The mean square radius and mean inverse square radius of a donor at the centre of a harmonic dot, for l = 3

One particle moves in the 3D continuum with H = −½∇² + V, where V = −1/r + r²/200. Its lowest state with angular momentum l = 3 is ψ, with energy E₀. Enclose the mean square radius ⟨r²⟩ and the mean inverse square radius ⟨1/r²⟩, using trial functions that are r³ exp(−κr) times a polynomial of n terms. Bounds are rounded outwards. Widths are taken from the printed bounds; other table entries, intermediate steps and diagnostics use unrounded values.

The bound τ is rounded up, except where it multiplies another number. The table's energies E and the margin after “within” are rounded up too.

As r² is convex in 1/r, it lies above its tangent at r = 13/2, 507/4 − 2197/(4r). So V ≥ 507/800 − 2997/(800r), and the second l = 3 level is at least β = 507/800 − (2997/800)²/50 ≈ 0.3530.

Take the radial trial function φ = (1 − r)g, with g = r³ exp(−r). Averages over the density g²r² are [rᵏ] = (k + 8)!/(40320×2ᵏ). Hφ = hg, with h = 7/r − 9/2 + r/2 + r²/200 − r³/200. The squared norm is 1 − 9 + 45/2 = 29/2, while [(1 − r)h] = 7/4 − 23/2 + 45/2 − 891/80 − 99/80 + 297/80 = 327/80 = 4.0875 and [h²] ≈ 1.19934. So E ≈ 0.28190, which before rounding leaves the variance σ² ≈ 0.0032477. By Temple and Eckart, φ's angle to ψ has tan θ ≤ τ = σ/(β − E) = 0.056989/0.071166 ≈ 0.8008.

A small angle alone does not bound an unbounded A. But expanding ⟨ψ|A|φ⟩ about either state shows that their means differ by at most τ(Δ + Δ_ψ), where Δ and Δ_ψ are the standard deviations of A in φ and ψ. For A = r², φ has ⟨A⟩ = 1035/29 ≈ 35.69 and ⟨A²⟩ = 99495/58, so Δ = 21.02. The gap limits ψ's spread: Aψ's excited part has the energy ½⟨A′²⟩, so Δ_ψ² ≤ ⟨A′²⟩/(2(β − E)) = 28.10⟨r²⟩. The unknown X = ⟨r²⟩ then obeys X ≤ 52.52 + 4.245√X, so X ≤ 93.59. From below, A ≥ 0 is enough (Weinhold): ⟨A⟩ ≥ ⟨ψ|A|φ⟩²/35.69 ≥ (35.69 − 0.8008×21.02)²/(35.69(1 + τ²)) ≈ 6.072.

For A = 1/r², Hardy's inequality for l = 3 gives A ≤ 8T/49. For l = 3, the kinetic energy T obeys T/2 − 1/r ≥ −1/16, so T ≤ 2(H + 1/16). The error δ = φ − ψ cos θ has ‖δ‖² ≤ τ²/(1 + τ²) = 0.391 and, by Temple, ⟨δ|H − E₀|δ⟩ = E − E₀ ≤ σ²/(β − E) = 0.04564. So ⟨δ|T|δ⟩ ≤ 2(0.0456 + 0.391×0.3444) ≈ 0.361. In φ, ⟨A⟩ = 8/203 ≈ 0.03941, and since √⟨A⟩ is a norm, cos θ √⟨A⟩ in ψ is within 0.243 of 0.1985. That gives [0.000, 0.320].

Each row takes the round κ with the least τ, in a range set by a numerical estimate of ⟨r⟩, with round coefficients up to n = 2 and Ritz vectors beyond, all evaluated in exact rationals. The times leave out the search:
n | κ | ms | E | σ | τ | ⟨r²⟩ in φ | in ψ | ⟨1/r²⟩ in φ | in ψ
1 | 3/4 | 0.4 | 0.293750 | 0.0936 | 1.58 | 40.00 | [0, 219] | 0.04018 | [0.00, 1.11]
2 | 1 | 0.7 | 0.281897 | 0.0570 | 0.801 | 35.69 | [6.0, 93.6] | 0.03941 | [0.000, 0.320]
3 | 4/5 | 2 | 0.279060 | 0.0379 | 0.512 | 37.48 | [15.3, 70.3] | 0.03650 | [0.000, 0.167]
4 | 1 | 2 | 0.277880 | 0.0224 | 0.299 | 36.88 | [24.2, 53.9] | 0.03637 | [0.0071, 0.0960]
6 | 5/4 | 3 | 0.277636 | 0.00477 | 0.0633 | 36.92 | [34.4, 40.2] | 0.03623 | [0.0279, 0.0458]
8 | 5/4 | 4 | 0.277614 | 0.00125 | 0.0167 | 36.89 | [36.2, 37.8] | 0.03622 | [0.0339, 0.0387]
12 | 3/2 | 8 | 0.277612 | 6.28×10⁻⁵ | 0.000832 | 36.891 | [36.860, 36.933] | 0.03622 | [0.03610, 0.03635]

The last intervals are 0.20% and 0.69% of their middles wide. Finite differences (uncertified) give ⟨r²⟩ = 36.89 and ⟨1/r²⟩ = 0.03622, and the rest of the spectrum from 0.489, so β keeps 36% of the gap. The worked φ's true tan θ is 0.098, against 0.81. For ⟨r²⟩, the true Δ_ψ is 18.7, against the last row's bound of 31.3.